Raising a lower bound a few operators at a time: the π electrons of maleic anhydride with its C5–O6 bond stretched to 1.65 Å

Maleic anhydride (C₄H₂O₃, SMILES O=C1C=CC(=O)O1, with its heavy atoms numbered from the left), with its C5–O6 bond stretched from 1.19 to 1.65 Å. Bond lengths in Å: O1–C2 1.19; C3–C4 1.33. We keep 8 electrons in 7 localized RHF/6-31G orbitals, and freeze the other 42. Filled in the mean field: 1 = p(O7), 2 = π(O1–C2), 3 = π(C3–C4), 4 = p(O6). Empty: 5 = p(C5), 6 = π*(C3–C4), 7 = π*(O1–C2).

Let a_p and b_p remove an up and a down electron from orbital p, and E_pq = a_p†a_q + b_p†b_q. Then H = Σ h_pq E_pq + ½ Σ (pq|rs) (E_pq E_rs − δ_qr E_ps) is defined by these rounded integrals, with h_pq = h_qp and (pq|rs) = (qp|rs) = (rs|pq). Any others are set to zero. That can drop small repulsion integrals, apart from their mean field, which we add to h. With that and the rounding, this H is only a model of the active space. Energies are in millihartree.
h11 = −2758, h22 = −2366, h33 = −2185, h44 = −2115, h55 = −2104, h66 = −1840, h77 = −2092, h12 = −60, h13 = −66, h14 = −27, h15 = 84, h16 = −12, h17 = −44, h23 = −77, h25 = 19, h26 = 10, h27 = 128, h34 = −45, h35 = −84, h36 = −16, h37 = 68, h45 = −62, h46 = 5, h47 = −9, h56 = 84, h57 = 6, h67 = 38
(11|11) = 693, (11|22) = 260, (11|33) = 232, (11|44) = 213, (11|55) = 364, (11|66) = 222, (11|77) = 325, (22|22) = 572, (22|33) = 209, (22|44) = 127, (22|55) = 181, (22|66) = 214, (22|77) = 521, (33|33) = 430, (33|44) = 177, (33|55) = 272, (33|66) = 452, (33|77) = 245, (44|44) = 643, (44|55) = 365, (44|66) = 173, (44|77) = 142, (55|55) = 522, (55|66) = 259, (55|77) = 212, (66|66) = 500, (66|77) = 249, (77|77) = 549
(15|15) = 55, (17|17) = 32, (27|27) = 159, (35|35) = 26, (36|36) = 132, (37|37) = 13, (45|45) = 84, (56|56) = 10, (67|67) = 8
(11|14) = −12, (11|15) = −112, (11|16) = 12, (11|17) = 91, (11|23) = 8, (11|25) = −8, (11|27) = −53, (11|34) = 9, (11|35) = 29, (11|37) = −17, (11|45) = 49, (11|57) = −32, (11|67) = 8, (22|15) = −26, (22|17) = −42, (22|23) = 12, (22|24) = 11, (22|25) = 32, (22|26) = −40, (22|27) = 90, (22|36) = 31, (22|37) = −39, (22|45) = 22, (22|46) = −10, (22|47) = 23, (22|56) = −8, (22|57) = 22, (33|13) = −12, (33|14) = 8, (33|15) = 16, (33|17) = −8, (33|26) = 23, (33|27) = −40, (33|34) = −9, (33|35) = −36, (33|37) = 29, (33|45) = 36, (33|46) = −18, (33|56) = 14, (33|57) = −11, (33|67) = 8, (44|13) = 8, (44|14) = −10, (44|15) = 34, (44|17) = 15, (44|25) = −18, (44|27) = −16, (44|34) = 10, (44|35) = 32, (44|36) = −23, (44|45) = −132, (44|46) = 40, (44|47) = −25, (44|56) = −8, (55|13) = 17, (55|14) = 16, (55|15) = 45, (55|17) = 31, (55|23) = −9, (55|24) = −10, (55|25) = −29, (55|26) = 9, (55|27) = −30, (55|34) = 24, (55|35) = 60, (55|36) = −39, (55|45) = 54, (55|46) = 11, (55|56) = 11, (66|13) = −16, (66|15) = 15, (66|17) = −10, (66|26) = 26, (66|27) = −38, (66|34) = −13, (66|35) = −46, (66|37) = 35, (66|45) = 32, (66|46) = −22, (66|56) = 14, (66|57) = −12, (66|67) = 13, (77|12) = 11, (77|15) = −36, (77|17) = −37, (77|23) = 22, (77|25) = 21, (77|26) = −31, (77|36) = 37, (77|37) = −44, (77|45) = 26, (77|46) = −11, (77|47) = 21, (77|56) = −8, (77|57) = 12
(12|27) = −23, (13|35) = 8, (14|15) = 11, (14|45) = 12, (15|17) = −22, (15|35) = 9, (15|36) = −10, (15|57) = 9, (16|36) = −13, (17|35) = 8, (17|57) = −10, (23|27) = −16, (23|36) = 16, (24|27) = 12, (25|27) = 18, (26|27) = −14, (27|57) = 14, (27|67) = −18, (34|35) = 9, (34|36) = −12, (35|45) = 11, (36|46) = −11, (36|56) = −32, (36|67) = 24, (45|46) = −14, (45|47) = 8, (45|56) = 8

E₀ is the lowest energy of this finite-basis H for 8 electrons with total spin 0. ⟨H⟩ is linear in the moments γ_pq = ⟨E_pq⟩ and Γ(pq|rs) = ⟨E_pq E_rs⟩ − δ_qr γ_ps, the spin-free one- and two-electron reduced density matrices (RDMs). As H is real, we can take the state to be real, with γ_pq = γ_qp and Γ(pq|rs) = Γ(rs|pq) = Γ(qp|sr). Minimizing ⟨H⟩ over all values of the moments that meet a chosen set of necessary conditions is a semidefinite program, and gives a lower bound (the variational 2-RDM method, or bootstrap).

Our operators are the excitations E_pq, the triplet excitations M_pq = √6 b_p†a_q, the singlet pairs S_pq = b_q a_p + b_p a_q, the triplet pairs T_pq = √6 a_q a_p, the hole pairs S† and T†, and c_p = √2 a_p and c†. The square roots only clear fractions. Averaging a state over all directions of its spin leaves γ and Γ unchanged, so we always do so, for trial states too. Then γ and Γ determine the averages of our operators' products. Normal ordering gives
⟨E_pq†E_rs⟩ = δ_pr γ_qs + Γ(qp|rs)
⟨S_pq†S_rs⟩ = Γ(pr|qs) + Γ(ps|qr)

The N-representability conditions that we impose are:
- Sum rules, two for the number of electrons and one for the total spin: Σ γ_pp = 8, Σ_r Γ(pq|rr) = 7γ_pq and Σ_r Γ(pr|rq) = −2γ_pq.
- Box bounds: 0 ≤ γ_pp ≤ 2, 0 ≤ Γ(pp|qq) ≤ 4, and any other γ is within ±1 and Γ within ±2.
- ⟨A†A⟩ ≥ 0 for each single operator A above.
- The square O†O has ⟨O†O⟩ ≥ 0 for every real combination O of the operators in a chosen basis, so that their moment matrix ⟨A†B⟩ is positive semidefinite. It has a block for each type of operator, and the constant 1 counts as type E. Complete blocks give the P (S, T), Q (S†, T†) and G (E, M) conditions.

This H is small enough to diagonalize, so we do that first. To make a trial state, we take the main kets of the exact lowest state, and optimize and round their amplitudes. This trial state, which we don't normalize, gives an upper bound. In its kets, pq creates the singlet pair a_p†b_q† + a_q†b_p†, and pp creates a_p†b_p†.
ψ = 100|11 22 33 44⟩ − 19|11 22 44 66⟩ − 18|11 33 44 77⟩ − 12|11 22 33 55⟩ + 7|11 22 33 45⟩ − 4|22 33 44 55⟩ + 3|11 22 33 56⟩ − 3|11 27 33 44⟩ − 3|11 33 44 57⟩ + 3|11 33 44 67⟩ + 3|11 44 66 77⟩ − 2|11 22 33 46⟩ + 2|11 22 34 55⟩ − 2|11 22 34 66⟩ − 2|11 22 44 55⟩ + 2|11 22 44 56⟩ + 2|11 22 44 67⟩ + 2|11 22 55 66⟩ + 2|11 33 55 77⟩ − 2|13 22 44 66⟩ + 2|22 33 44 57⟩ − 2|22 33 44 77⟩ − |11 22 33 57⟩ − |11 22 35 44⟩ − |11 22 45 66⟩ − |11 23 44 66⟩ − |11 33 45 77⟩ − |12 33 44 77⟩ + |13 22 44 55⟩ + |15 22 33 44⟩ + |15 22 36 44⟩ − |17 22 35 44⟩ + |22 44 55 66⟩ + |33 44 55 77⟩
Its energy is U ≈ −11710.830, and its correlation energy, counted from its first ket, is 73. The orbitals hold 1.99, 1.93, 1.93, 1.96, 0.05, 0.08 and 0.07 electrons, each rounded separately. By the gap we mean U minus the lower bound, and by a gain or loss a rise or fall of the lower bound. We also solve with complete blocks beforehand, and use that bound and E₀ to judge our progress and decide when to stop.

We start from 119 operators, and add 14 by a quick search that, after each solve, takes the candidate with the highest estimated gain per operator. That gives this basis:
Complete blocks: M, S†, T, T†
Block E: E15, E17, E22, E27, E33, E35, E36, E44, E55, E66, E72, E77
Block S: S33, S66
The bound is then −11769.4.

At each step we look for single operators or small groups that would rule out the current minimizer, and shortlist them, mainly by cheap estimates that use ψ. We try each candidate by solving again, and keep the one that raises the bound most per operator. Those that we show or work through are picked afterwards: the winner, and a sample that favours large gains and violations. Choices are made before rounding, and ties or very near ties are broken arbitrarily. Gains, losses and computed bounds follow from the rounded gaps, so a very small gain or loss shows as zero. Moments, matrix entries, weights and other diagnostics are each rounded from unrounded values, so they can disagree in the last digits, or show as zero when small. Numbers are computed in floating point unless they are called proved. Proved bounds are rounded outwards, and the windows between them come from the printed numbers, as do percentages. By the minimizer we mean the optimal moments, taken near their analytic centre if they aren't unique.

In tables, O combines the new operators, and perhaps some already in the basis, so that its square has a negative average at the minimizer.

Steps 1 to 8, showing only what we keep:
step | gap | add | O | ⟨O†O⟩ | in ψ | gain
1 | 58.6 | E37 | E37 + 0.7 E66 − 0.7 E77 − 0.5 E22 + 0.5 E33 | −0.25 | 0.020 | 6.9
2 | 51.7 | E63 | E15 − 0.9 E36 − 0.4 E63 | −0.20 | 0.10 | 7.7
3 | 44.0 | E56 | E77 − 0.9 E55 + 0.6 E22 − 0.6 E44 − 0.6 E56 | −0.056 | 0.051 | 4.4
4 | 39.6 | E53 | E17 + 0.2 E53 | −0.043 | 0.063 | 3.5
5 | 36.1 | E76 | E36 + 0.3 E35 + 0.3 E76 + 0.24 E63 − 0.2 E56 | −0.015 | 0.020 | 2.5
6 | 33.6 | 1 | E66 + 0.8 E33 − 0.6 E35 − 0.4 E55 − 1.6 | −0.022 | 0.029 | 2.7
7 | 30.9 | E65 | E36 − 0.3 E65 + 0.24 E63 − 0.2 E56 + 0.2 E76 | −0.011 | 0.019 | 1.9
8 | 29.00 | E43 | E55 − 0.9 E77 + 0.6 E43 − 0.5 E22 + 0.5 E44 + 0.3 E56 | −0.040 | 0.055 | 1.58

The dual solution is a certificate: it writes ⟨H⟩ as the bound plus nonnegative terms, such as weighted squares. A term's slack is its value in ψ, so the slacks add up to the gap and show where the bound, or ψ, falls short. In a tight certificate, an operator's square can therefore have a large weight only if the operator nearly annihilates ψ. A certificate's split into squares isn't unique, so squares that we quote in different places can come from different splits. If a square averages to −v at the minimizer, forcing it up to zero should raise the bound by about kv²/2, where k is its stiffness. A new operator often gains more than that, since it allows other squares too. One extra solve gives the stiffness of every square: 1/k = gᵀ(∇²Φ)⁻¹g, where g is the gradient of that average with respect to the independent moments, and Φ = −μ Σ log det is the interior-point solver's barrier, summed over the blocks and scalar inequalities, at the central path's point with μ = gap/200.

Step 9. The gap is 27.42. We try 31 candidates, and show 8.
Terms with most slack, taking at most one from each block: the square of S11† + 0.87 S33† + 0.62 S44† + 0.54 S22† + … with weight 26 has 3.9; the square of E77 + 0.79 E22 − 0.73 E55 − 1.33 + … with weight 104 has 3.3; the square of M27 + 0.38 M77 + 0.25 M15 + 0.23 M67 + … with weight 43 has 2.1.
The off-diagonal moments that lower the minimizer's energy most, relative to ψ, are Γ(27|27) = −0.39 (−0.34 in ψ; coefficient 159 in ⟨H⟩, counting every term with this moment), Γ(44|45) = 0.161 (0.133 in ψ; coefficient −264 in ⟨H⟩), Γ(36|36) = −0.41 (−0.36 in ψ; coefficient 132 in ⟨H⟩) and γ56 = −0.05 (−0.02 in ψ; coefficient 168 in ⟨H⟩).
add | lowest eigenvector of the enlarged matrix | eigenvalue −v | eigenvector's square in ψ | k | kv²/2 | gain
E25 | 0.6 E25 − 0.5 E55 + 0.3 E66 − 0.3 E44 + … | −0.037 | 0.012 | 580 | 0.40 | 1.21
E26 | 0.6 E26 − 0.4 E77 + 0.4 E66 + 0.3 E33 + … | −0.033 | 0.010 | 770 | 0.42 | 1.47
E32 | 0.5 E55 − 0.4 E77 − 0.3 E32 + 0.3 E44 + … | −0.015 | 0.015 | 1600 | 0.18 | 0.72
E47 | 0.6 E47 − 0.4 E66 − 0.4 E36 − 0.3 E33 + … | −0.043 | 0.010 | 260 | 0.24 | 0.89
E67 | 0.6 E36 + 0.5 E67 + 0.3 E66 − 0.3 E77 + … | −0.027 | 0.021 | 1200 | 0.44 | 1.48
S22, S77 | 0.8 S77 + 0.6 S66 + 0.2 S33 + 0.2 S22 | −0.15 | 0.025 | 110 | 1.2 | 1.79
S34 | S66 + 0.2 S33 − 0.1 S34 | −0.023 | 0.020 | 630 | 0.17 | 0.45
S77 | 0.8 S66 + 0.6 S77 + 0.2 S33 | −0.079 | 0.060 | 120 | 0.37 | 0.70
We keep E67, which moves an electron from π*(O1–C2) to π*(C3–C4). Since E67 takes an electron from the nearly empty π*(O1–C2), it nearly annihilates ψ, and its square averages to only 0.070 there. The new certificate has E67 in the square of E36 + 0.93 E66 + 0.4 E67 − 1.33 + …, with weight 50, and its cross terms with E67 supply 40 of the coefficient 48 of Γ(36|76) in ⟨H⟩.

Step 10. The gap is 25.94. We try 30 candidates, and show 8.
Slack in each block or other part of the certificate, leaving out any that rounds to zero: E 7.5, M 8.2, S 0.2, S† 7.6, T 1.1, T† 1.3.
The minimizer has Γ(15|51) = −0.11 (−0.04 in ψ; coefficient 55 in ⟨H⟩). For A = E15, B = E37, C = E36 and D = E73,
⟨A†A⟩ = γ55 + Γ(15|51) = 0.0188
⟨A†B⟩ = Γ(15|73) = 0.0123, ⟨B†B⟩ = γ77 + Γ(37|73) = 0.029
⟨A†C⟩ = Γ(15|63) = −0.030, ⟨B†C⟩ = γ67 + Γ(36|73) = −0.005, ⟨C†C⟩ = γ66 + Γ(36|63) = 0.105
⟨A†D⟩ = Γ(15|37) = 0.083, ⟨B†D⟩ = Γ(37|37) = −0.133, ⟨C†D⟩ = Γ(36|37) = 0.03, ⟨D†D⟩ = γ33 + Γ(37|73) = 1.78
So O = A − 0.7B + 0.3C − 0.1D has ⟨O†O⟩ = −0.010, against 0.024 in ψ.
Adding E73 would give the enlarged matrix the lowest eigenvalue −0.015, whose eigenvector's square has stiffness 980, which suggests a gain of 0.11. It gains 0.57.
Other candidates:
add | eigenvector | −v | in ψ | k | kv²/2 | gain
E13 | 0.6 E13 + 0.5 E27 + 0.3 E55 − 0.3 E66 + … | −0.020 | 0.0090 | 810 | 0.16 | 0.50
E26 | 0.6 E26 − 0.4 E77 + 0.4 E66 + 0.3 E33 + … | −0.034 | 0.0085 | 900 | 0.52 | 1.90
E26, E45, E47 | 0.5 E45 + 0.4 E26 − 0.4 E47 + 0.3 E66 + … | −0.076 | 0.010 | 220 | 0.64 | 3.48
E47 | 0.6 E47 − 0.4 E66 − 0.3 E33 + 0.3 E55 + … | −0.033 | 0.010 | 320 | 0.17 | 0.68
S22, S77 | 0.7 S77 + 0.6 S66 + 0.2 S33 + 0.2 S22 | −0.14 | 0.022 | 110 | 1.1 | 1.40
S26 | 0.9 S66 + 0.4 S26 + 0.2 S33 | −0.028 | 0.022 | 470 | 0.18 | 0.46
S77 | 0.8 S66 + 0.5 S77 + 0.2 S33 | −0.077 | 0.054 | 130 | 0.39 | 0.69
We keep E26, which moves an electron from π*(C3–C4) to π(O1–C2). Since E26 puts an electron into the nearly full π(O1–C2), it nearly annihilates ψ, and its square averages to only 0.0034 there.

Step 11. The gap is 24.04. We try 31 candidates, and show 9.
The minimizer has Γ(37|37) = −0.12 (0.00 in ψ; coefficient 13 in ⟨H⟩), Γ(67|67) = −0.024 (0.000 in ψ; coefficient 8 in ⟨H⟩), Γ(27|27) = −0.39 (−0.34 in ψ; coefficient 159 in ⟨H⟩), Γ(22|22) = 1.87, Γ(23|23) = 0.03, Γ(26|26) = −0.01, Γ(33|33) = 1.86, Γ(36|36) = −0.40, Γ(66|66) = 0.09 and Γ(77|77) = 0.067. For O = S77 + 0.8 S66 + 0.2 S22 + 0.2 S33,
⟨O†O⟩ = 2Γ(77|77) + 1.28Γ(66|66) + 0.08Γ(22|22) + 0.08Γ(33|33) + 3.2Γ(67|67) + 0.8Γ(27|27) + 0.8Γ(37|37) + 0.64Γ(26|26) + 0.64Γ(36|36) + 0.16Γ(23|23) = 0.55 (diagonal) − 0.74 (cross terms) = −0.19, against 0.021 in ψ.
Adding S22 and S77 would give eigenvalue −0.12 and stiffness 110, so we expect 0.79. They gain 1.18, and separately they gain 0.00 and 0.39.
Other candidates:
add | eigenvector | −v | in ψ | k | kv²/2 | gain
E25 | 0.6 E25 − 0.4 E55 + 0.3 E66 − 0.3 E44 + … | −0.035 | 0.012 | 500 | 0.31 | 1.14
E32 | 0.4 E55 − 0.4 E77 − 0.4 E36 − 0.4 E32 + … | −0.015 | 0.016 | 1900 | 0.21 | 0.96
E47 | 0.6 E47 − 0.4 E66 − 0.3 E36 − 0.3 E33 + … | −0.036 | 0.0092 | 310 | 0.20 | 0.69
E51 | 0.6 E15 − 0.5 E36 − 0.4 E37 + 0.1 E51 + … | −0.019 | 0.016 | 2400 | 0.43 | 0.76
E57 | 0.4 E77 + 0.4 E22 − 0.4 E55 + 0.4 E57 + … | −0.014 | 0.016 | 1600 | 0.16 | 0.81
S22, S55, S77 | 0.7 S77 + 0.6 S66 + 0.4 S55 + 0.2 S33 + … | −0.15 | 0.033 | 91 | 1.0 | 1.64
S35 | 0.9 S66 − 0.4 S35 + 0.2 S33 | −0.017 | 0.012 | 650 | 0.09 | 0.24
S77 | 0.8 S66 + 0.5 S77 + 0.2 S33 | −0.056 | 0.047 | 140 | 0.22 | 0.39
We keep E25, which moves an electron from p(C5) to π(O1–C2). The new certificate has E25 in the square of E77 − 0.86 E55 + 0.57 E25 − 1.59 + …, with weight 31, and its cross terms with E25 supply 35 of the coefficient 42 of Γ(25|77) in ⟨H⟩.

Step 12. The gap is 22.90. We try 29 candidates, and show 9.
The minimizer has Γ(27|72) = −0.023 (−0.001 in ψ; coefficient 159 in ⟨H⟩) and Γ(13|27) = −0.030 (0.000 in ψ; coefficient 0 in ⟨H⟩). For A = E27, B = E31, C = E72 and D = E22,
⟨A†A⟩ = γ77 + Γ(27|72) = 0.0878
⟨A†B⟩ = Γ(13|27) = −0.0302, ⟨B†B⟩ = γ11 + Γ(13|31) = 0.118
⟨A†C⟩ = Γ(27|27) = −0.3834, ⟨B†C⟩ = Γ(13|72) = −0.011, ⟨C†C⟩ = γ22 + Γ(27|72) = 1.865
⟨A†D⟩ = γ27 + Γ(22|27) = −0.122, ⟨B†D⟩ = Γ(13|22) = 0.03, ⟨C†D⟩ = Γ(22|27) = −0.07, ⟨D†D⟩ = γ22 + Γ(22|22) = 3.76
So O = A + 0.3B + 0.2C + 0.03D has ⟨O†O⟩ = −0.0040, against 0.012 in ψ.
Adding E31 would give eigenvalue −0.014 and stiffness 1600, so we expect 0.16. It gains 0.86.
Other candidates:
add | eigenvector | −v | in ψ | k | kv²/2 | gain
E23 | 0.5 E55 + 0.4 E27 − 0.3 E23 + 0.3 E44 + … | −0.0094 | 0.018 | 2500 | 0.11 | 0.52
E32 | 0.4 E36 + 0.4 E77 − 0.4 E55 + 0.4 E32 + … | −0.015 | 0.016 | 2300 | 0.26 | 1.07
E45 | 0.6 E45 − 0.3 E77 + 0.3 E37 − 0.3 E22 + … | −0.051 | 0.018 | 220 | 0.29 | 0.75
E51 | 0.6 E15 − 0.6 E36 − 0.3 E37 + 0.1 E51 + … | −0.019 | 0.015 | 3000 | 0.54 | 0.77
S22, S77 | 0.8 S77 + 0.6 S66 + 0.2 S33 + 0.2 S22 | −0.12 | 0.018 | 110 | 0.79 | 1.23
S34 | S66 + 0.2 S33 − 0.09 S34 | −0.015 | 0.013 | 690 | 0.08 | 0.19
S44, S55 | 0.8 S55 + 0.6 S66 + 0.2 S33 + 0.1 S44 | −0.086 | 0.016 | 130 | 0.48 | 0.74
S77 | 0.8 S66 + 0.5 S77 + 0.2 S33 | −0.057 | 0.046 | 140 | 0.23 | 0.40
We keep E32, which moves an electron from π(O1–C2) to π(C3–C4).

Step 13. The gap is 21.83. We try 29 candidates, and show 13.
(a) The minimizer has Γ(37|37) = −0.12 (0.00 in ψ; coefficient 13 in ⟨H⟩), Γ(27|27) = −0.379 (−0.34 in ψ; coefficient 159 in ⟨H⟩), Γ(22|22) = 1.88, Γ(23|23) = 0.03, Γ(33|33) = 1.87 and Γ(77|77) = 0.063. For O = S77 + 0.2 S22 + 0.1 S33,
⟨O†O⟩ = 2Γ(77|77) + 0.08Γ(22|22) + 0.02Γ(33|33) + 0.8Γ(27|27) + 0.4Γ(37|37) + 0.08Γ(23|23) = 0.126 + 0.150 + 0.037 − 0.303 − 0.048 + 0.002 = −0.036, against 0.044 in ψ.
Adding S22 and S77 would give eigenvalue −0.11 and stiffness 110, so we expect 0.67. They gain 1.02, and separately they gain 0.00 and 0.34.
(b) The minimizer has Γ(45|54) = −0.04 (0.00 in ψ; coefficient 84 in ⟨H⟩) and Γ(45|45) = −0.29 (−0.23 in ψ; coefficient 84 in ⟨H⟩). For A = E45, B = E54, C = E66 and D = E22,
⟨A†A⟩ = γ55 + Γ(45|54) = 0.067
⟨A†B⟩ = Γ(45|45) = −0.285, ⟨B†B⟩ = γ44 + Γ(45|54) = 1.86
⟨A†C⟩ = Γ(45|66) = −0.030, ⟨B†C⟩ = Γ(45|66) = −0.03, ⟨C†C⟩ = γ66 + Γ(66|66) = 0.21
⟨A†D⟩ = Γ(22|45) = 0.302, ⟨B†D⟩ = Γ(22|45) = 0.30, ⟨C†D⟩ = Γ(22|66) = 0.20, ⟨D†D⟩ = γ22 + Γ(22|22) = 3.78
So O = A + 0.2B + 0.2C − 0.1D has ⟨O†O⟩ = −0.021, against 0.022 in ψ.
Adding E45 and E54 would give eigenvalue −0.090 and stiffness 160, so we expect 0.65. They gain 1.70, and separately they gain 0.77 and 0.24.
Gains from other candidates: E16 → 0.11; E23 → 0.38; E24 → 0.51; E45 → 0.77; E45, E47 and E54 → 2.30; E51 → 0.84; E52 → 0.53; E57 → 0.76; E61 → 0.33; E71 → 0.72; S34 → 0.20.
We keep E45 and E54.

Step 14. The gap is 20.13. We try 27 candidates, and show 10.
Terms with most slack: the square of E77 + 0.83 E22 − 0.73 E55 − 1.32 + … with weight 109 has 3.0; the square of S11† + 0.84 S33† + 0.41 S44† + 0.36 S22† + … with weight 38 has 2.7; the square of M15 − 0.42 M33 + 0.36 M27 − 0.34 M17 + … with weight 25 has 1.3.
Off the diagonal, the energy is lowered most by Γ(22|37) = 0.09 (0.00 in ψ; coefficient −78 in ⟨H⟩), Γ(44|45) = 0.156 (0.133 in ψ; coefficient −264 in ⟨H⟩) and γ35 = 0.010 (−0.020 in ψ; coefficient −168 in ⟨H⟩).
add | eigenvector | −v | in ψ | k | kv²/2 | gain
E31 | 0.6 E27 − 0.4 E66 + 0.3 E55 + 0.3 E31 + … | −0.010 | 0.011 | 2600 | 0.13 | 0.79
E47 | 0.7 E47 − 0.3 E66 − 0.3 E36 − 0.3 E45 + … | −0.038 | 0.0074 | 330 | 0.24 | 0.60
E51 | 0.6 E15 − 0.5 E36 − 0.4 E37 + 0.1 E51 + … | −0.020 | 0.016 | 2800 | 0.56 | 0.93
E57 | 0.4 E77 + 0.4 E22 − 0.4 E55 + 0.4 E57 + … | −0.012 | 0.014 | 2200 | 0.16 | 0.75
E62 | 0.5 E45 − 0.5 E27 + 0.3 E66 + 0.05 E62 + … | −0.0036 | 0.0055 | 7200 | 0.05 | 0.35
E71 | 0.6 E35 + 0.6 E17 + 0.4 E36 + 0.1 E71 + … | −0.017 | 0.023 | 2200 | 0.32 | 0.77
S22, S77 | 0.8 S77 + 0.6 S66 + 0.2 S33 + 0.1 S22 | −0.10 | 0.018 | 110 | 0.55 | 0.95
S34 | S66 + 0.2 S33 − 0.1 S34 | −0.018 | 0.014 | 790 | 0.13 | 0.21
S44, S55 | 0.8 S55 + 0.6 S66 + 0.2 S33 + 0.1 S44 | −0.081 | 0.014 | 120 | 0.39 | 0.53
S77 | 0.9 S66 + 0.5 S77 + 0.2 S33 | −0.047 | 0.043 | 140 | 0.15 | 0.24
We keep E51, which moves an electron from p(O7) to p(C5).

Step 15. The gap is 19.20. We try 28 candidates, and show 6.
add | eigenvector | −v | in ψ | k | kv²/2 | gain
E16 | 0.7 E16 − 0.5 E27 + 0.3 E17 + 0.2 E15 + … | −0.012 | 0.0052 | 390 | 0.03 | 0.09
E31 | 0.6 E27 − 0.4 E66 + 0.4 E55 + 0.3 E31 + … | −0.0087 | 0.011 | 2900 | 0.11 | 0.82
E34 | 0.4 E55 − 0.3 E66 + 0.3 E44 + 0.2 E34 + … | −0.0047 | 0.010 | 3800 | 0.04 | 0.42
E47 | 0.7 E47 − 0.3 E66 − 0.3 E36 − 0.3 E45 + … | −0.040 | 0.0074 | 330 | 0.26 | 0.63
S22, S77 | 0.8 S77 + 0.6 S66 + 0.2 S33 + 0.1 S22 | −0.11 | 0.018 | 110 | 0.67 | 0.97
S55 | 0.8 S66 + 0.6 S55 + 0.2 S33 | −0.051 | 0.030 | 130 | 0.17 | 0.24
We keep E31, which moves an electron from p(O7) to π(C3–C4).

Step 16. The gap is 18.38. We try 29 candidates, and show 9.
Slack by part: E 7.0, M 5.4, S 0.1, S† 4.7, T 0.2, T† 1.0.
add | eigenvector | −v | in ψ | k | kv²/2 | gain
E47 | 0.7 E47 − 0.3 E66 − 0.3 E45 − 0.3 E36 + … | −0.034 | 0.0069 | 370 | 0.21 | 0.54
E52 | 0.9 E27 − 0.3 E45 − 0.2 E17 + 0.05 E52 + … | −0.0046 | 0.0072 | 10000 | 0.11 | 0.53
E57 | 0.4 E77 − 0.4 E55 + 0.4 E57 + 0.4 E22 + … | −0.014 | 0.015 | 1700 | 0.17 | 0.77
E62 | 0.6 E45 − 0.5 E27 + 0.3 E66 + 0.05 E62 + … | −0.0041 | 0.0065 | 6200 | 0.05 | 0.36
E73 | 0.6 E37 − 0.4 E15 − 0.3 E77 + 0.09 E73 + … | −0.013 | 0.019 | 2300 | 0.19 | 0.77
S22, S55, S77 | 0.7 S77 + 0.6 S66 + 0.2 S55 + 0.2 S33 + … | −0.12 | 0.024 | 97 | 0.70 | 1.24
S22, S77 | 0.8 S77 + 0.6 S66 + 0.2 S33 + 0.1 S22 | −0.11 | 0.017 | 110 | 0.67 | 0.97
S44, S55 | 0.8 S55 + 0.6 S66 + 0.2 S33 + 0.1 S44 | −0.084 | 0.015 | 120 | 0.42 | 0.55
S77 | 0.9 S66 + 0.5 S77 + 0.2 S33 | −0.048 | 0.043 | 140 | 0.16 | 0.23
We keep E57, which moves an electron from π*(O1–C2) to p(C5).

Step 17. The gap is 17.61. We try 29 candidates, and show 6.
add | eigenvector | −v | in ψ | k | kv²/2 | gain
E46 | 0.6 E46 + 0.5 E27 + 0.3 E55 − 0.3 E77 + … | −0.021 | 0.0091 | 220 | 0.05 | 0.40
E71 | 0.6 E17 + 0.6 E35 − 0.3 E15 + 0.08 E71 + … | −0.011 | 0.015 | 2800 | 0.17 | 0.56
E73 | 0.5 E37 − 0.4 E15 − 0.4 E77 + 0.08 E73 + … | −0.011 | 0.017 | 2900 | 0.18 | 0.68
S13 | S66 + 0.2 S33 − 0.07 S13 | −0.010 | 0.0090 | 950 | 0.05 | 0.08
S22, S77 | 0.8 S77 + 0.6 S66 + 0.2 S33 + 0.1 S22 | −0.10 | 0.017 | 130 | 0.65 | 0.80
S26 | 0.9 S66 + 0.3 S26 + 0.2 S33 | −0.0084 | 0.014 | 730 | 0.03 | 0.05
We keep E73, which moves an electron from π(C3–C4) to π*(O1–C2).

Step 18. The gap is 16.93. We try 29 candidates, and show 8.
(a) The minimizer has γ57 = 0.036 (0.011 in ψ; coefficient 12 in ⟨H⟩) and Γ(45|54) = −0.023 (0.000 in ψ; coefficient 84 in ⟨H⟩). For A = E45, B = E47, C = E54 and D = E22,
⟨A†A⟩ = γ55 + Γ(45|54) = 0.072
⟨A†B⟩ = γ57 + Γ(45|74) = 0.0332, ⟨B†B⟩ = γ77 + Γ(47|74) = 0.021
⟨A†C⟩ = Γ(45|45) = −0.273, ⟨B†C⟩ = Γ(45|47) = −0.039, ⟨C†C⟩ = γ44 + Γ(45|54) = 1.89
⟨A†D⟩ = Γ(22|45) = 0.266, ⟨B†D⟩ = Γ(22|47) = 0.04, ⟨C†D⟩ = Γ(22|45) = 0.27, ⟨D†D⟩ = γ22 + Γ(22|22) = 3.80
So O = A − 0.8B + 0.1C − 0.07D has ⟨O†O⟩ = −0.015, against 0.0057 in ψ.
Adding E47 would give eigenvalue −0.040 and stiffness 370, so we expect 0.30. It gains 0.67.
(b) The minimizer has Γ(35|35) = −0.132 (−0.04 in ψ; coefficient 26 in ⟨H⟩), Γ(36|36) = −0.387 (−0.359 in ψ; coefficient 132 in ⟨H⟩), Γ(56|56) = −0.007 (0.005 in ψ; coefficient 10 in ⟨H⟩), Γ(33|33) = 1.88, Γ(55|55) = 0.032 and Γ(66|66) = 0.080. For O = S66 + 0.7 S55 + 0.3 S33,
⟨O†O⟩ = 2Γ(66|66) + 0.98Γ(55|55) + 0.18Γ(33|33) + 2.8Γ(56|56) + 1.2Γ(36|36) + 0.84Γ(35|35) = 0.160 + 0.031 + 0.338 − 0.020 − 0.464 − 0.111 = −0.066, against 0.073 in ψ.
Adding S55 would give eigenvalue −0.047 and stiffness 130, so we expect 0.14. It gains 0.20.
Gains from other candidates: E52 → 0.52; E71 → 0.56; E75 → 0.45; S22 and S77 → 0.71; S26 → 0.06; S35 → 0.12.
We keep E47, which moves an electron from π*(O1–C2) to p(O6).

Step 19. The gap is 16.26. We try 29 candidates, and show 10.
(a) The minimizer has Γ(27|27) = −0.368 (−0.341 in ψ; coefficient 159 in ⟨H⟩), Γ(67|67) = −0.018 (0.000 in ψ; coefficient 8 in ⟨H⟩), Γ(22|22) = 1.90, Γ(26|26) = −0.01, Γ(66|66) = 0.08 and Γ(77|77) = 0.066. For O = S77 + 0.2 S22 + 0.2 S66,
⟨O†O⟩ = 2Γ(77|77) + 0.08Γ(22|22) + 0.08Γ(66|66) + 0.8Γ(27|27) + 0.8Γ(67|67) + 0.16Γ(26|26) = 0.132 + 0.152 + 0.006 − 0.294 − 0.014 − 0.002 = −0.020, against 0.011 in ψ.
Adding S22 and S77 would give eigenvalue −0.084 and stiffness 130, so we expect 0.46. They gain 0.50, and separately they gain 0.00 and 0.21.
(b) The minimizer has Γ(17|35) = −0.12 (−0.04 in ψ; coefficient 16 in ⟨H⟩) and Γ(17|17) = −0.10 (−0.04 in ψ; coefficient 32 in ⟨H⟩). For A = E17, B = E35, C = E53 and D = E71,
⟨A†A⟩ = γ77 + Γ(17|71) = 0.0151
⟨A†B⟩ = Γ(17|53) = 0.0075, ⟨B†B⟩ = γ55 + Γ(35|53) = 0.0302
⟨A†C⟩ = Γ(17|35) = −0.1239, ⟨B†C⟩ = Γ(35|35) = −0.127, ⟨C†C⟩ = γ33 + Γ(35|53) = 1.83
⟨A†D⟩ = Γ(17|17) = −0.0982, ⟨B†D⟩ = Γ(17|35) = −0.124, ⟨C†D⟩ = Γ(17|53) = 0.007, ⟨D†D⟩ = γ11 + Γ(17|71) = 1.90
So O = A + 0.5B + 0.1C + 0.1D has ⟨O†O⟩ = −0.0019, against 0.021 in ψ.
Adding E71 would give eigenvalue −0.011 and stiffness 2900, so we expect 0.18. It gains 0.55.
Gains from other candidates: E42 → 0.18; E52 → 0.52; E62 → 0.35; E75 → 0.28; S26 → 0.07; S27 → 0.13; S27, S44 and S55 → 0.66; S55 → 0.17.
We keep E71, which moves an electron from p(O7) to π*(O1–C2).

Step 20. The gap is 15.71. We try 29 candidates, and show 10.
add | eigenvector | −v | in ψ | k | kv²/2 | gain
E23 | 0.5 E27 − 0.4 E66 − 0.3 E33 − 0.2 E23 + … | −0.0029 | 0.0092 | 4300 | 0.02 | 0.18
E46 | 0.6 E46 + 0.5 E47 + 0.3 E27 − 0.2 E36 + … | −0.028 | 0.0066 | 270 | 0.11 | 0.37
E52 | 0.8 E27 − 0.2 E15 − 0.2 E45 + 0.05 E52 + … | −0.0040 | 0.0072 | 11000 | 0.09 | 0.51
E61 | 0.7 E36 − 0.4 E47 − 0.4 E35 − 0.04 E61 + … | −0.0025 | 0.0066 | 3600 | 0.01 | 0.18
E74 | 0.6 E36 + 0.5 E45 − 0.3 E25 + 0.05 E74 + … | −0.0040 | 0.011 | 3600 | 0.03 | 0.14
S22, S77 | 0.7 S77 + 0.6 S66 + 0.2 S33 + 0.1 S22 | −0.087 | 0.014 | 130 | 0.49 | 0.54
S26 | 0.9 S66 + 0.3 S26 + 0.2 S33 | −0.0082 | 0.014 | 900 | 0.03 | 0.07
S34 | S66 + 0.2 S33 − 0.1 S34 | −0.019 | 0.014 | 960 | 0.17 | 0.27
S55 | 0.8 S66 + 0.6 S55 + 0.2 S33 | −0.038 | 0.027 | 130 | 0.09 | 0.16
S77 | 0.9 S66 + 0.4 S77 + 0.2 S33 | −0.037 | 0.035 | 210 | 0.14 | 0.23
We keep E52, which moves an electron from π(O1–C2) to p(C5).

Step 21. The gap is 15.20. We try 31 candidates, and show 8.
add | eigenvector | −v | in ψ | k | kv²/2 | gain
E12 | 0.5 E12 + 0.4 E15 + 0.4 E35 + 0.3 E25 + … | −0.0032 | 0.0087 | 2600 | 0.01 | 0.07
E23 | 0.5 E27 − 0.4 E66 − 0.3 E33 − 0.2 E23 + … | −0.0026 | 0.0084 | 3900 | 0.01 | 0.16
E62 | 0.6 E27 − 0.5 E45 − 0.3 E66 − 0.05 E62 + … | −0.0041 | 0.0052 | 6500 | 0.05 | 0.41
E64 | 0.5 E36 + 0.5 E45 − 0.4 E27 − 0.07 E64 + … | −0.0070 | 0.0094 | 2300 | 0.06 | 0.39
S22, S77 | 0.7 S77 + 0.7 S66 + 0.2 S33 + 0.1 S22 | −0.084 | 0.013 | 130 | 0.46 | 0.47
S34 | S66 + 0.2 S33 − 0.1 S34 | −0.019 | 0.014 | 980 | 0.18 | 0.27
S55 | 0.8 S66 + 0.5 S55 + 0.2 S33 | −0.037 | 0.026 | 140 | 0.10 | 0.16
S77 | 0.9 S66 + 0.4 S77 + 0.2 S33 | −0.036 | 0.034 | 210 | 0.14 | 0.23
We keep E62, which moves an electron from π(O1–C2) to π*(C3–C4).

With 22 operators added, the bound is −11725.62 and the gap is 14.79. We stop here to keep the program small.

To judge what completing one block would gain, we can add up kv²/2 over the negative eigenvectors that it would have at the last minimizer:
block | lowest eigenvalue | Σ kv²/2 | gain
E | −0.032 | 0.47 | 2.95
S | −0.15 | 1.1 | 4.32
Completing every block, which gives all of P, Q and G, would leave a gap of 8.91. Adding the T1 and T2 conditions as well, ⟨O†O + OO†⟩ ≥ 0 for every cubic O, would leave 2.605.

To see which of the first 18 choices still matter, we take each out of the final basis in turn:
operators | gain when added | loss if removed now
E37 | 6.9 | 3.24
E63 | 7.7 | 8.27
E56 | 4.4 | 1.86
E53 | 3.5 | 2.49
E76 | 2.5 | 1.94
1 | 2.7 | 2.60
E65 | 1.9 | 1.83
E43 | 1.58 | 1.34
E67 | 1.48 | 1.38
E26 | 1.90 | 1.80
E25 | 1.14 | 1.20
E32 | 1.07 | 0.90
E45, E54 | 1.70 | 1.61
E51 | 0.93 | 0.93
E31 | 0.82 | 0.68
E57 | 0.77 | 0.76
E73 | 0.68 | 0.64
E47 | 0.67 | 0.66

Call an orbital full if it holds over 1.5 electrons in ψ, empty if under 0.5, and otherwise half-full. This is what the bound loses when a whole class of operators is taken out of the basis, leaving aside the constant and any linear operators:
block | takes electrons from | puts them into | operators | loss
E | empty | full | 10 | 58.4
E | full | full | 6 | 82.3
E | full | empty | 9 | 21.9
E | empty | empty | 8 | 165.5
M | full | full | 16 | 3.92
M | empty | full | 12 | 14.55
M | full | empty | 12 | 5.56
M | empty | empty | 9 | 12.23
S | full, full | – | 1 | 0.07
S | empty, empty | – | 1 | 0.07
S† | – | full, full | 10 | 69.8
S† | – | empty, full | 12 | 52.0
S† | – | empty, empty | 6 | 22.2
T | full, full | – | 6 | 0.02
T | empty, full | – | 12 | 0.40
T | empty, empty | – | 3 | 0.06
T† | – | full, full | 6 | 0.48
T† | – | empty, full | 12 | 1.15
T† | – | empty, empty | 3 | 0.04

The sum-of-squares certificate for the conditions that we chose, rounded to rational numbers and verified in exact arithmetic, proves E₀ ≥ −11725.62. These are some of its main squares:
weight | operator | slack
179 | E27 + 0.25 E22 + 0.19 E72 − 0.68 + … | 0.4
171 | E66 + 0.84 E33 − 0.4 E35 − 1.9 + … | 1.4
139 | E77 + 0.86 E22 − 0.62 E55 − 0.98 + … | 2.0
118 | E36 − 0.23 E65 + 0.21 E63 + 0.19 + … | 1.1
68 | S22† + 0.48 S27† + 0.18 S77† − 0.15 S17† + … | 0.3
43 | S33† + 0.23 S66† − 0.2 S34† + 0.16 S26† + … | 1.4
To see why E27 and E72 go together, note that E27|11 33 44 77⟩ = E72|11 22 33 44⟩. These kets have amplitudes −18 and 100 in ψ, so they cancel in E27 + 0.18 E72. Its square averages to 0.0074 in ψ, against 0.068 for E27 alone.
The sum E33 + E66 counts the electrons in π(C3–C4) and π*(C3–C4) together, and that number fluctuates much less than its parts: its variance is 0.010 in ψ, against 0.14 for E66 alone.
The sum E22 + E77 counts the electrons in π(O1–C2) and π*(O1–C2) together, and that number fluctuates much less than its parts: its variance is 0.0070 in ψ, against 0.13 for E77 alone.

With the trial state, we have proved −11725.62 ≤ E₀ ≤ −11710.83, a window of 14.79, or 20% of ψ's correlation energy. Our earlier diagonalization gave E₀ ≈ −11713.26, so the lower bound is off by 12.36 and the upper by 2.43.